Ground-state phase diagram of the hard-core lattice gas on the layered tetragonal lattice

The infinite layered tetragonal lattice consists of the integer points (x, y, z), with metric R² = 2x² + 2y² + 3z². Each site has an occupation n = 0 or 1, and H = Σ V nᵢnⱼ − Σ μ nᵢ, counting each pair once, with couplings labelled by symmetry class. No two particles may form a pair of class 1.

class | R² | example | pairs per site
1 | 2 | (0,0,0) to (1,0,0) | 2
2 | 3 | (0,0,0) to (0,0,1) | 1
3 | 4 | (0,0,0) to (1,1,0) | 2
4 | 5 | (0,0,0) to (1,0,1) | 4

Bound the ground-state energy per site, E₀, for all real V₂, V₃, V₄ and μ.

With spatial averages θ = ⟨n⟩ and P = ⟨nᵢnⱼ⟩, the energy per site is E = −μθ + V₂P₂ + 2V₃P₃ + 4V₄P₄. An inequality that holds in every state of a small cluster can be averaged over all the cluster's symmetry images. That makes it a linear constraint on these moments in any configuration, periodic or not. Below, a, b, c, … are the values on a cluster's sites, in order, and brackets give the classes of their pairs.

On the pair a (0,0,0), b (1,1,0) [in class 3], L₁ = ⟨a(1−b)⟩ = θ − P₃ ≥ 0.
On the right triangle a (0,0,0), b (1,0,0), c (0,0,1) [ab excluded; ac in class 2; bc in 4], the integer N = a+b−c has ⟨N⟩ = θ and ⟨N²⟩ = 3θ − 2P₂ − 2P₄, so N(N−1) ≥ 0 gives L₂ = θ − P₂ − P₄ ≥ 0.
On the tetrahedron a (0,0,0), b (1,0,0), c (0,1,0), d (0,0,1) [ab, ac excluded; ad in 2; bc in 3; bd, cd in 4], N = a+b+c−d has ⟨N⟩ = 2θ and ⟨N²⟩ = 4θ − 2P₂ + 2P₃ − 4P₄, so N(N−1) ≥ 0 gives L₃ = θ − P₂ + P₃ − 2P₄ ≥ 0.
On the square a (0,0,0), b (1,0,0), c (0,1,0), d (1,1,0) [ab, ac, bd, cd excluded; ad, bc in 3], N = a+b+c+d has ⟨N⟩ = 4θ and ⟨N²⟩ = 4θ + 4P₃, so (N−1)(N−2) ≥ 0 gives L₄ = 1 − 4θ + 2P₃ ≥ 0.
On the rectangle a (0,0,0), b (1,0,0), c (0,0,1), d (1,0,1) [ab, cd excluded; ac, bd in 2; ad, bc in 4], N = a+b+c+d has ⟨N⟩ = 4θ and ⟨N²⟩ = 4θ + 4P₂ + 4P₄, so (N−1)(N−2) ≥ 0 gives L₅ = 1 − 4θ + 2P₂ + 2P₄ ≥ 0.

These, with the obvious P₂ ≥ 0, P₃ ≥ 0 and P₄ ≥ 0, enclose a polytope with 7 vertices. As E is linear, its least value at a vertex bounds E₀ from below.

vertex | k with Lₖ = 0 | θ | P₂ | P₃ | P₄ | E
I | 1, 2, 3 | 0 | 0 | 0 | 0 | 0
II | 1, 2, 4, 5 | 1/2 | 1/2 | 1/2 | 0 | (V₂ + 2V₃ − μ)/2
III | 1, 2, 3, 4, 5 | 1/2 | 0 | 1/2 | 1/2 | (2V₃ + 4V₄ − μ)/2
IV | 2, 3, 4 | 1/4 | 1/4 | 0 | 0 | (V₂ − μ)/4
V | 1, 5 | 1/4 | 0 | 1/4 | 0 | (2V₃ − μ)/4
VI | 3, 4 | 1/4 | 0 | 0 | 1/8 | (2V₄ − μ)/4
VII | 4, 5 | 1/4 | 0 | 0 | 0 | −μ/4

Periodic structures realize these:
I: the empty lattice.
II: particles only where x + y ≡ 0 mod 2 (2-site cell, space group P4/mmm).
III: particles only where x + y + z ≡ 0 mod 2 (2-site cell, space group I4/mmm).
IV: particles only at (0,0,0), with periods (0,0,1), (2,0,0), (0,2,0) (4-site cell, space group P4/mmm).
V: particles only where 2x + 2y + z ≡ 0 mod 4 (4-site cell, space group I4/mmm).
VI: particles only at (0,0,0), with periods (1,0,1), (1,0,−1), (0,2,0) (4-site cell, space group Cmmm).
VII: particles only at (0,0,0), with periods (1,1,1), (1,−1,1), (−1,1,1) (4-site cell, space group I4/mmm).

As all 7 are realized, the bound is always exact. A realized vertex is a ground state wherever no adjacent vertex (in brackets) is lower, for example:
V: μ ≥ 2V₃ (I), 2V₂ + 2V₃ ≥ μ (II), 2V₃ + 8V₄ ≥ μ (III), V₃ ≤ 0 (VII).
VI: μ ≥ 2V₄ (I), 4V₃ + 6V₄ ≥ μ (III), V₂ ≥ 2V₄ (IV), V₄ ≤ 0 (VII).
VII: μ ≥ 0 (I), 2V₂ + 4V₃ ≥ μ (II), 4V₃ + 8V₄ ≥ μ (III), V₂ ≥ 0 (IV), V₃ ≥ 0 (V), V₄ ≥ 0 (VI).

The last table starts from the box in which each moment has its own range, and admits the Lₖ by cluster size. It counts the region's vertices and those that a structure realizes. The searches whose results were kept took 0.01 s, with candidate clusters and inequalities already listed.

inequalities | vertices | realized | relative volume
none | 16 | 1 | 683
up to 2 sites | 12 | 1 | 341
up to 3 sites | 7 | 1 | 85.3
up to 4 sites | 7 | 7 | 1.00